Two-electron density-matrix bounds for SiS₂⁺ with Si–S at 3.3 Å, (11e, 10o)

The model geometry is linear, with these bond lengths in Å: each Si–S 1.96. From there Si–S1 and Si–S2 are set to 3.3 Å, the pieces moving rigidly. H is the Coulomb Hamiltonian of 11 electrons in the 10 natural orbitals of a ²B₂g CASSCF/cc-pVDZ solution, with 17 inner orbitals (6 ag, 1 b₂g, 1 b₃g, 5 b₁u, 2 b₂u, 2 b₃u) kept full. This finite model is defined by its integrals in double precision, and its lower bounds say nothing about the continuum.

Orbitals (D2h labels; main atomic weights):
1 (ag): σ(Si–S); S 3p 90%, Si 3s 9%
2 (b₁u): σ(Si–S); S 3p 85%, Si 3p 14%
3 (ag): Si 3sσ
4 (b₃u): π(Si–S); S 3p 60%, Si 3p 40%
5 (b₂g), 6 (b₂u), 7 (b₃g): nonbonding π; S 3p 100%
8 (b₃u): π*(Si–S); Si 3p 60%, S 3p 40%
9 (b₁u): σ*(Si–S); Si 3p 84%, S 3p 13%
10 (b₂u): Si 3pπ

The determinant Φ with occupations |2222120000⟩ and unpaired spins up lies at −1083.2102 hartree. E is H's lowest doublet eigenvalue, in millihartree (mEh) from there, and −E will be called the correlation energy. How closely does each positivity condition bound E, and what does it forbid?

Energy bounds are rounded outwards (lower ones down, upper ones up). The gaps and percentages that follow come from the printed numbers, and are rounded down where marked ≥.

⟨H⟩ is linear in the one- and two-electron density matrices (the moments), so its minimum under conditions that every state obeys is a lower bound, here certified in interval arithmetic. The minimizing moments are called the optimum. With annihilators a, occupations n = a†a and their total N, ⟨B†B⟩ ≥ 0 for any linear combination B of monomials aa (D), a†a† (Q) or a†a (G). For aaa (T1) or a†aa (T2), the three-electron terms cancel in ⟨B†B + BB†⟩ ≥ 0. With S_z = S = 1/2, the sum rules are ⟨X(N↑ − 6)⟩ = ⟨X(N↓ − 5)⟩ = ⟨XS₊⟩ = 0 for X = 1 or a†a. They fix 15 ↑↑, 30 ↑↓ and 10 ↓↓ electron pairs, and 6, 20 and 10 hole pairs. The 1,048 distinct moments fill blocks of these sizes.
operators | Ag | B₁g | B₂g | B₃g | Au | B₁u | B₂u | B₃u
D, Q, ΔS_z = 0 | 18 | 10 | 12 | 12 | 8 | 16 | 12 | 12
D, Q, ΔS_z = ±1 | 4 | 5 | 6 | 6 | 4 | 8 | 6 | 6
G, ΔS_z = 0 | 36 | 20 | 24 | 24 | 16 | 32 | 24 | 24
G, ΔS_z = ±1 | 18 | 10 | 12 | 12 | 8 | 16 | 12 | 12
T1, ΔS_z = ±1/2 | 60 | 54 | 57 | 57 | 54 | 60 | 54 | 54
T1, ΔS_z = ±3/2 | 14 | 18 | 16 | 16 | 18 | 14 | 12 | 12
T2, ΔS_z = ±1/2 | 200 | 162 | 181 | 181 | 162 | 200 | 182 | 182
T2, ΔS_z = ±3/2 | 60 | 54 | 57 | 57 | 54 | 60 | 54 | 54

Full CI (3,460 ²B₂g functions) gives a state Ψ with the leading weights |2222120000⟩ 0.141, |2222102000⟩ 0.139, |2222011100⟩ 0.133, |2221211000⟩ 0.127, |2220211100⟩ 0.089, |2221011200⟩ 0.070 and occupations 1.977, 1.975, 1.929, 1.229, 1.032, 1.002, 0.998, 0.742, 0.074, 0.044. With such a weight, Φ may lie well above the Hartree–Fock determinant, which would make relative gaps look smaller. Another doublet lies only about 2.2 mEh higher, so an optimum may resemble a mixture of states more than Ψ. Ψ proves E ≤ −412.34 and is numerically exact, so a lower bound's gap to that is its own slack. Among cheaper upper bounds, CISD (88 functions) gives −285, CISDT (493 functions) gives −366 and CISDTQ (1,473 functions) gives −400.8, with excitations counted by orbital occupations.

In the ladder, Pauli caps each spin orbital at one electron. An eigenvalue is the least value of a condition's mean square over B with coefficients of norm 1, and the last column has those below −10⁻⁵ of the next two conditions, at each optimum.
conditions | E ≥ | gap | gap over −E | seconds | eigenvalues
D | −7216 | 6803.66 | 1650% | 0.5 | Q −4.5, G −25
D+Pauli | −6932 | 6519.66 | 1581% | 0.5 | Q −1.0, G −8.6
DQ | −2532 | 2119.66 | 514% | 0.6 | G −3.1, T1 −0.50
DG | −503.7 | 91.36 | 22% | 0.7 | Q −0.32, T1 −0.31
DQG | −443.0 | 30.66 | 7.4% | 0.9 | T1 −0.066, T2 −0.090
DQG+T1 | −432.9 | 20.56 | 5.0% | 1.8 | T2 −0.035
DQG+T2 | −417.06 | 4.72 | 1.1% | 11 | T1 −0.016
DQG+T1+T2 | −416.88 | 4.54 | 1.1% | 12 | –

D alone lets orbital 1 [σ(Si–S)] hold 5.17 electrons, and Pauli closes 4.2% of the D gap.

The D+Pauli optimum violates Q, for example on orbital 7 [nonbonding π]. For B = a†₇↑a†₇↓, B†B = (1−n₇↑)(1−n₇↓) = 1 − n₇↑ − n₇↓ + n₇↑n₇↓ has the mean 0.274 in Ψ, but −1.000 in that optimum. In all, Q closes 67% of the D+Pauli gap. Imposing this inequality alone gains next to nothing.

The DQ optimum violates G, for example on orbitals 1, 2 [σ(Si–S)]. For B = a†₁↓a₂↓, B†B = (1−n₁↓)n₂↓ = n₂↓ − n₁↓n₂↓ has the mean 0.010 in Ψ, but −1.158 in that optimum. In all, G closes 99% of the DQ gap. Imposing this inequality alone gives E ≥ −2528, or 0.2% of the gain from G. All of G on these 2 orbitals gives E ≥ −2518, or 0.7% of that gain.

The DG optimum violates Q, for example on orbitals 6, 7 [nonbonding π]. For B = a†₆↓a†₇↑, B†B = (1−n₆↓)(1−n₇↑) = 1 − n₆↓ − n₇↑ + n₆↓n₇↑ has the mean 0.076 in Ψ, but −0.087 in that optimum. In all, Q closes 66% of the DG gap. Imposing this inequality alone gains next to nothing. All of Q on these 2 orbitals gives E ≥ −495.0, or 14% of the gain from Q.

The DQG optimum violates T1, for example on orbitals 4 [π(Si–S)], 5 [nonbonding π] and 8 [π*(Si–S)]. For B = a₈↓a₅↓a₄↓ (braces are anticommutators), {B†, B} = n₄↓n₅↓n₈↓ + (1−n₄↓)(1−n₅↓)(1−n₈↓) = 1 − n₄↓ − n₅↓ − n₈↓ + n₄↓n₅↓ + n₄↓n₈↓ + n₅↓n₈↓ has the mean 0.001 in Ψ, but −0.021 in that optimum. In all, T1 closes 33% of the DQG gap. Imposing this inequality alone gains next to nothing. All of T1 on these 3 orbitals gains next to nothing.

The DQG optimum violates T2, for example on orbitals 4 [π(Si–S)], 5, 6, 7 [nonbonding π] and 8 [π*(Si–S)]. Take B₁ = a†₆↑a₅↑a₄↑ and B₂ = a†₇↓a₈↓a₄↑.
rounded mean of | Ψ | DQG
{B₁†, B₁} = n₄↑n₅↑(1−n₆↑) + (1−n₄↑)(1−n₅↑)n₆↑ = n₆↑ + n₄↑n₅↑ − n₄↑n₆↑ − n₅↑n₆↑ | 0.242 | 0.264
{B₂†, B₂} = n₄↑(1−n₇↓)n₈↓ + (1−n₄↑)n₇↓(1−n₈↓) | 0.149 | 0.051
{B₁†, B₂} = [n₄↑ + (1−n₄↑)]a†₅↑a†₇↓a₈↓a₆↑ = a†₅↑a†₇↓a₈↓a₆↑ | 0.134 | 0.155
In the last column the cross term's size exceeds the Cauchy–Schwarz limit √(0.264×0.051) = 0.116. For B = B₁ − 2B₂, ⟨B†B + BB†⟩ = 0.264 + 4×0.051 − 4×0.155 = −0.152, against 0.302 in Ψ. In all, T2 closes 85% of the DQG gap. Imposing this 2×2 block alone gains next to nothing. All of T2 on these 5 orbitals gives E ≥ −442.6, or 1.5% of the gain from T2.

The DQG+T1 optimum violates T2, for example on orbitals 1, 2 [σ(Si–S)] and 3 [Si 3sσ]. Take B₁ = a†₁↓a₃↑a₂↑ and B₂ = a†₃↓a₃↑a₂↑.
rounded mean of | Ψ | DQG+T1
{B₁†, B₁} = (1−n₁↓)n₂↑n₃↑ + n₁↓(1−n₂↑)(1−n₃↑) = n₁↓ − n₁↓n₂↑ − n₁↓n₃↑ + n₂↑n₃↑ | 0.0095 | 0.0701
{B₂†, B₂} = n₂↑n₃↑(1−n₃↓) + (1−n₂↑)(1−n₃↑)n₃↓ | 0.0033 | 0.0167
{B₁†, B₂} = −[n₂↑n₃↑ − (1−n₂↑)(1−n₃↑)]a†₃↓a₁↓ = (1 − n₂↑ − n₃↑)a†₃↓a₁↓ | 0.0040 | 0.0386
In the last column the cross term's size exceeds the Cauchy–Schwarz limit √(0.0701×0.0167) = 0.0342. For B = B₁ − 2B₂, ⟨B†B + BB†⟩ = 0.0701 + 4×0.0167 − 4×0.0386 = −0.0175, against 0.0067 in Ψ. In all, T2 closes 78% of the DQG+T1 gap. Imposing this 2×2 block alone gains next to nothing. All of T2 on these 3 orbitals gains next to nothing.

The optima's moments, here and above, are uncertified. In this selection, n with no arrow counts both spins, and S is an orbital's spin.
rounded mean of | Ψ | DQG+T1+T2 | DQG+T1 | DQG | DQ
n₁ | 1.977 | 1.878 | 1.852 | 1.818 | 1.193
n₂ | 1.975 | 1.898 | 1.857 | 1.831 | 1.161
n₃ | 1.929 | 1.896 | 1.855 | 1.818 | 1.055
n₄ | 1.229 | 1.318 | 1.328 | 1.406 | 1.264
n₅ | 1.032 | 1.075 | 1.115 | 1.131 | 1.000
n₆ | 1.002 | 1.047 | 1.079 | 1.095 | 1.187
n₇ | 0.998 | 1.016 | 1.036 | 1.041 | 1.015
n₈ | 0.742 | 0.636 | 0.586 | 0.511 | 1.122
n₉ | 0.074 | 0.167 | 0.204 | 0.226 | 1.002
n₁₀ | 0.044 | 0.070 | 0.088 | 0.124 | 1.001
a†₇↑a†₇↓a₆↓a₆↑ | −0.273 | −0.266 | −0.252 | −0.269 | −0.001
a†₈↑a†₈↓a₄↓a₄↑ | −0.176 | −0.167 | −0.173 | −0.210 | 0.007
a†₁₀↑a†₁₀↓a₃↓a₃↑ | −0.139 | −0.139 | −0.148 | −0.182 | −0.001
S₇·S₈ | −0.116 | −0.084 | −0.070 | −0.040 | −0.381
S₆·S₈ | −0.116 | −0.069 | −0.050 | −0.014 | −0.031

So −416.88 ≤ E ≤ −412.34. CISD provably holds at least 285/443.0 ≥ 64.3% of the correlation energy by DQG, and 285/416.88 ≥ 68.3% by DQG+T1+T2.